A bulk exciton with Rashba coupling in both bands

In effective atomic units, H = ½p² + 0.25(σ_xp_y − σ_yp_x) − 0.2(τ_xp_y − τ_yp_x) − 1/r describes the relative motion at zero total momentum, with Pauli matrices σ and τ for the two carriers and no exchange. Enclose E, the lowest level with J_z = L_z + (σ_z + τ_z)/2 = 1 and even parity in z, in the 3D continuum.

Bounds are rounded outwards (lower ones down, upper ones up), and each ε up to which W ≥ 0 is proved is rounded down. Gaps and percentages come from the printed numbers.

Without the attraction, H₀ has the lowest band ½p² − √((0.45p_y)² + (0.45p_x)²). Its minimum is at |p| = 0.45, where the energy is E₀ = −0.45²/2 = −0.10125.

Absorbing the coupling into a matrix gauge field costs at most (0.2025 + 0.2025)/2, so the diamagnetic inequality gives E ≥ −0.5 − 0.2025 = −0.7025. Giving 0.34p² to the attraction puts its lowest level in this sector, n = 1, at −0.5/0.68. Then the band of H₀ − 0.34p² starts at −0.45²/0.64 = −81/256. Together, E ≥ −1.0518. From above, the trial function e^(−λr) with nℓ, m, spin = 1s, 0, ↑↑ has ⟨H⟩ = 0.5λ² − λ, and λ = 1 gives E ≤ −0.5.

To prove E ≥ ε, show that H − ε has no negative eigenvalue. For a share t of the kinetic energy, write H − ε = [t(p² + λ²)/2 − 1/r] + W. The bracket is diagonal in the Sturmians, which are Coulomb functions with the common exponent λ and ⟨1/r⟩ = 1. Its entries are tλn − 1, with n = radial nodes + ℓ + 1, so only the first few are negative. If W ≥ 0, then W ≥ WP(PWP)⁻¹PW for any projector P (Aronszajn), and with P on a few Sturmians that leaves a finite matrix. For one function φ, with w = ⟨s, Wφ⟩ on each Sturmian s, the determinant changes sign, so that one negative eigenvalue is lifted, if ⟨φ, Wφ⟩ + Σw²/(tλn − 1) < 0. Sturmians left out of a table have w = 0.

Take t = 0.59, λ = 1.2 and ε = −0.673. Then the band of H₀ − 0.295p² starts at −0.45²/0.82 = −81/328. That is at least ε + tλ²/2 = −0.2482, so W ≥ 0. For the single Sturmian φ with nℓ, m, spin = 1s, 0, ↑↑,
  Wφ = [0.492/r − 0.047 + 0.25(σ_xp_y − σ_yp_x) − 0.2(τ_xp_y − τ_yp_x)]φ.
The table has each operator's element between s and φ at λ = 1. By scaling, w is their sum with the weights −0.047/1.2 ≈ −0.039167, 0.25 and −0.2, plus 0.492 for s = φ.
s (nℓ, m, spin) | overlap | σ_xp_y − σ_yp_x | τ_xp_y − τ_yp_x | w | tλn − 1 | w²/(tλn − 1)
1s, 0, ↑↑ | 1 | 0 | 0 | 0.45283 | −0.292 | −0.70224
2s, 0, ↑↑ | −√2/2 | 0 | 0 | 0.027695 | 0.416 | 0.00184
2p, 1, ↑↓ | 0 | 0 | −1 | 0.20000 | 0.416 | 0.096154
2p, 1, ↓↑ | 0 | −1 | 0 | −0.25000 | 0.416 | 0.15024
The last column and ⟨φ, Wφ⟩ = 0.45283 add up to −0.0012 < 0. That lifts the bracket's only negative entry, so E ≥ −0.673.

A mixture φ = Σ c·s does better, at t = 0.59, λ = 1.1 and ε = −0.615. Then the band of H₀ − 0.295p² starts at −0.45²/0.82 = −81/328. That covers ε + tλ²/2 = −0.25805. With ⟨X⟩ for ⟨s, Xφ⟩ at λ = 1.1,
  w = ⟨s, Wφ⟩ = 0.451·n·c + 0.01⟨1⟩ + 0.25⟨σ_xp_y − σ_yp_x⟩ − 0.2⟨τ_xp_y − τ_yp_x⟩.
s (nℓ, m, spin) | c | ⟨1⟩ | ⟨σ_xp_y − σ_yp_x⟩ | ⟨τ_xp_y − τ_yp_x⟩ | w | tλn − 1 | w²/(tλn − 1)
1s, 0, ↑↑ | 20 | 18.182 | −5.0000 | 4.0000 | 7.1518 | −0.351 | −145.72
2s, 0, ↑↑ | 0 | −12.856 | 0 | 0 | −0.12856 | 0.298 | 0.0555
2p, 1, ↑↓ | −4 | −7.2727 | 4.0000 | −20.816 | 1.4825 | 0.298 | 7.3752
2p, 1, ↓↑ | 5 | 9.09091 | −20.8165 | 4.00000 | −1.4032 | 0.298 | 6.6073
3s, 0, ↑↑ | 0 | 0 | 2.8868 | −2.3094 | 1.1836 | 0.947 | 1.4793
3p, 1, ↑↓ | 0 | 3.6364 | 0 | 0 | 0.036364 | 0.947 | 0.00140
3p, 1, ↓↑ | 0 | −4.5455 | 0 | 0 | −0.045455 | 0.947 | 0.00218
3d, 2, ↓↓ | −2 | −5.4545 | 8.0000 | −10.000 | 1.2395 | 0.947 | 1.6223
3d, 0, ↑↑ | 1 | 2.7273 | −4.0825 | 3.2660 | −0.29355 | 0.947 | 0.0910
4p, 1, ↑↓ | 0 | 0 | −1.2649 | 0.25820 | −0.36787 | 1.596 | 0.0848
4p, 1, ↓↑ | 0 | 0 | 0.25820 | −1.2649 | 0.31753 | 1.596 | 0.0632
4d, 2, ↓↓ | 0 | 2.2268 | 0 | 0 | 0.022268 | 1.596 | 3.11e-4
4d, 0, ↑↑ | 0 | −1.1134 | 0 | 0 | −0.011134 | 1.596 | 7.77e-5
4f, 1, ↑↓ | 0 | 0 | 1.5492 | −1.8974 | 0.76678 | 1.596 | 0.368
4f, 1, ↓↑ | 0 | 0 | −1.8974 | 1.5492 | −0.78419 | 1.596 | 0.385
Here Σ cw = 127.3 and the last column sums to −127.6. Their total is negative, so E ≥ −0.615.

Now P takes all Sturmians with n ≤ N. The upper bound is Rayleigh–Ritz's in the same shells, with its own λ, and both are checked in interval arithmetic.
N | functions | λ | t | lower | upper | gap/binding | seconds, given λ
1 | 1 | 1.2 | 0.59 | −0.673 | −0.50 | 0.34 | 0.008
2 | 4 | 1.1 | 0.6 | −0.6162 | −0.591 | 0.050 | 0.008
3 | 9 | 1.1 | 0.59 | −0.61007 | −0.60865 | 0.0028 | 0.008
5 | 25 | 1.1 | 0.59 | −0.6096406 | −0.6096337 | 1.4e-5 | 0.009
7 | 49 | 1.1 | 0.59 | −0.609638781 | −0.609638755 | 5.1e-8 | 0.01
The binding energy obeys 0.508388755 ≤ E₀ − E ≤ 0.508388781, and relative gaps use its lower end. The earlier lower bounds fall short of the best upper one by 18% (diamagnetic inequality), 87% (shared kinetic energy), 12% (one-function projection) and 1.1% (mixture).

Perturbation theory from −1/2 adds −0.1025 (ℓ = 1) at second order. Its total, −0.60250, is above the best upper bound by 1.4% of the binding energy.

Keeping only the lowest angular momenta, at N = 5 and the same λ, with t searched afresh:
max ℓ | its weight in ψ at N = 7 (uncertified) | lower | upper
0 | 0.8043 | −0.672 | −0.50
1 | 0.1707 | −0.6155 | −0.592
2 | 0.0242 | −0.60995 | −0.60903
3 | 7.5e-4 | −0.609659 | −0.609583

At N = 5 and λ = 1.1, a small t leaves more Sturmians with tλn < 1, and a large t makes W ≥ 0 fail sooner:
t | 1/(tλ) | W ≥ 0 is proved up to ε = | lower
0.06 | 15.2 | −0.1441 | none found
0.1 | 9.09 | −0.1730 | none found
0.3 | 3.03 | −0.3262 | −0.609658
0.59 | 1.54 | −0.6040 | −0.6096406
0.79 | 1.15 | −0.9601 | −0.961

The best Ritz function's moments (uncertified), with the first trial's in brackets, are ⟨1/r⟩ ≈ 0.990 (1.00), ⟨r⟩ ≈ 1.52 (1.50), ⟨σ_xp_y − σ_yp_x⟩ ≈ −0.534 (0), ⟨τ_xp_y − τ_yp_x⟩ ≈ 0.479 (0), ⟨σ_z⟩ ≈ 0.762 (1.00) and ⟨σ·τ⟩ ≈ 0.318 (1.00).

Other levels, bounded the same way:
sector | level | lower | upper | level − E ≥ | ≤
J_z = 0, even mirror parity, even in z | 1 | −0.50250 | −0.50249 | 0.10713 | 0.10715
J_z = 0, odd mirror parity, even in z | 1 | −0.67702 | −0.67701 | −0.06739 | −0.06737
J_z = 2, even in z | 1 | −0.29400 | −0.29399 | 0.31563 | 0.31565

Varying a factor on the coupling:
factor | E₀ | binding at least | at most
0.3 | −0.009113 | 0.50018 | 0.50019
0.7 | −0.04961 | 0.50259 | 0.50260
1 | −0.10125 | 0.50838 | 0.50839
1.4 | −0.1985 | 0.52340 | 0.52341